Lower bounds from smaller clusters, for charges (−1, +3, −1, −2) of masses (1.5, 1, 1, 1) in a plane

Four point charges move in a continuous plane, with H = Σ pᵢ²/2mᵢ + Σᵢ<ⱼ qᵢqⱼ/rᵢⱼ and ħ = 1. Particles 1 to 4 have charges −1, +3, −1, −2 and masses 1.5, 1, 1, 1. E is the bottom of the spectrum, at zero total momentum. Labels such as 12 name groups of particles. Bound E by splitting H.

Bounds are rounded outwards (lower ones down, upper ones up), with each ν in the sums over pairs rounded down. Gaps, and percentages of them, come from the printed numbers.

If H is split into pieces, E is at least the sum of their ground energies. An attraction −g/r with kinetic energy νk²/2, where the momentum k is conjugate to the separation, has the ground energy −2g²/ν. An isolated pair has ν = 1/mᵢ + 1/mⱼ:
attracting pairs | g | ν | energy alone
12 | 3 | 5/3 | −10.8
23 | 3 | 2 | −9
24 | 6 | 2 | −36

Drop the repulsions (13, 14, 34) and divide each particle's kinetic energy equally among its attractions. Rounded down, the pairs get ν₁₂ = 1; ν₂₃ = ν₂₄ = 4/3, so E ≥ −2[9/1 + 9/(4/3) + 36/(4/3)] = −85.50. Better, particle 2 gives 0.22 to 12 and 0.78 to 24. Then ν₁₂ = 0.8866; ν₂₃ = 1; ν₂₄ = 1.78, and E ≥ −2[9/0.8866 + 9/1 + 36/1.78] ≥ −78.76.

At zero total momentum p₁ can be eliminated, and any combination Σcₙpₙ with cⱼ − cᵢ = 1 (and c₁ = 0) is conjugate to the separation of i and j. A semidefinite program picks
k₁₂ = p₂ + 0.698p₃ + 0.811p₄, ν₁₂ = 1.339
k₂₃ = −0.208p₂ + 0.792p₃ − 0.076p₄, ν₂₃ = 1.614
k₂₄ = −0.365p₂ + 0.004p₃ + 0.635p₄, ν₂₄ = 1.923
To three decimals, Σνk² is 1.665p₂² + 1.665p₃² + 1.665p₄² + 1.332p₂·p₃ + 1.331p₂·p₄ + 1.331p₃·p₄, and twice the kinetic energy is 1.667p₂² + 1.667p₃² + 1.667p₄² + 1.333p₂·p₃ + 1.333p₂·p₄ + 1.333p₃·p₄. Unrounded, the latter minus the former is positive semidefinite. So E ≥ −2[9/1.339 + 9/1.614 + 36/1.923] ≥ −62.04.

A triple can also keep part of a repulsion. Each takes a positive part of the kinetic form, which fixes its three ν (rounded here, with their shares of the isolated values; the rest of each is spent in triples that lack that pair). Its energy is at least inf (hφ)/φ for its Hamiltonian h and any φ > 0 (Barta). Here log φ is a polynomial of 255 terms in compactified distances, and Bernstein expansions verify the infimum. With optimized shares:
123: potential −0.72/r₁₂ − 0.93/r₂₃ + 1/r₁₃, with ν₁₂ = 0.4882 (29%), ν₂₃ = 0.7860 (39%), ν₁₃ = 0.3695 (22%). Its pair 23 alone would have −2.201, and the triple is above −2.260.
124: potential −2.28/r₁₂ − 3.66/r₂₄ + 2/r₁₄, with ν₁₂ = 1.110 (67%), ν₂₄ = 1.219 (61%), ν₁₄ = 0.833 (50%). Its pair 24 alone would have −21.98, and the triple is above −23.011.
234: potential −2.07/r₂₃ − 2.34/r₂₄ + 2/r₃₄, with ν₂₃ = 1.0713 (54%), ν₂₄ = 0.7794 (39%), ν₃₄ = 0.7090 (35%). Its pair 24 alone would have −14.05, and the triple is above −14.389.
So E ≥ −2.260 − 23.011 − 14.389 ≥ −39.66.

From above, 200 correlated Gaussians give E ≤ −38.70, in ball arithmetic. Relative to that energy:
pieces | E ≥ | gap | seconds
pairs, equal shares | −85.50 | 121% | –
pairs, tuned shares | −78.76 | 104% | –
pairs, mixed momenta | −62.04 | 60% | 0.03
triples | −39.66 | 2.5% | 180
Thus −39.66 ≤ E ≤ −38.70, from the row for triples. Triples close 96% of the gap that pairs leave.

The rest is uncertified. The triples' own trial energies add up to −39.33, so up to about 34% of their gap comes from bounding them, and the rest from the splitting. With the repulsions dropped, the best triples would give about −61.1. In the Gaussian state the repulsion is 1.13 (13), 6.82 (14) and 3.10 (34), or 47% of the pairs' gap of 23.34. Each triple's mean in that state exceeds its bound. The last column is the loss, relative to |E|, of the best splitting without that triple and its copies.
triple | mean | excess, over all copies | loss without it
123 | −2.008 | 0.252 | 4.8%
124 | −22.670 | 0.341 | 27%
234 | −14.032 | 0.357 | 20%

The relaxations' optimal ⟨1/r⟩, beside the Gaussian state's:
pairs | coupling | pairs' optimum | triples' optimum | Gaussians
12 | −3 | 8.96 | 4.3 | 4.34
13 | +1 | dropped | 1.3 | 1.13
14 | +2 | dropped | 3.1 | 3.41
23 | −3 | 7.43 | 2.8 | 1.79
24 | −6 | 12.5 | 12 | 11.7
34 | +2 | dropped | 2.1 | 1.55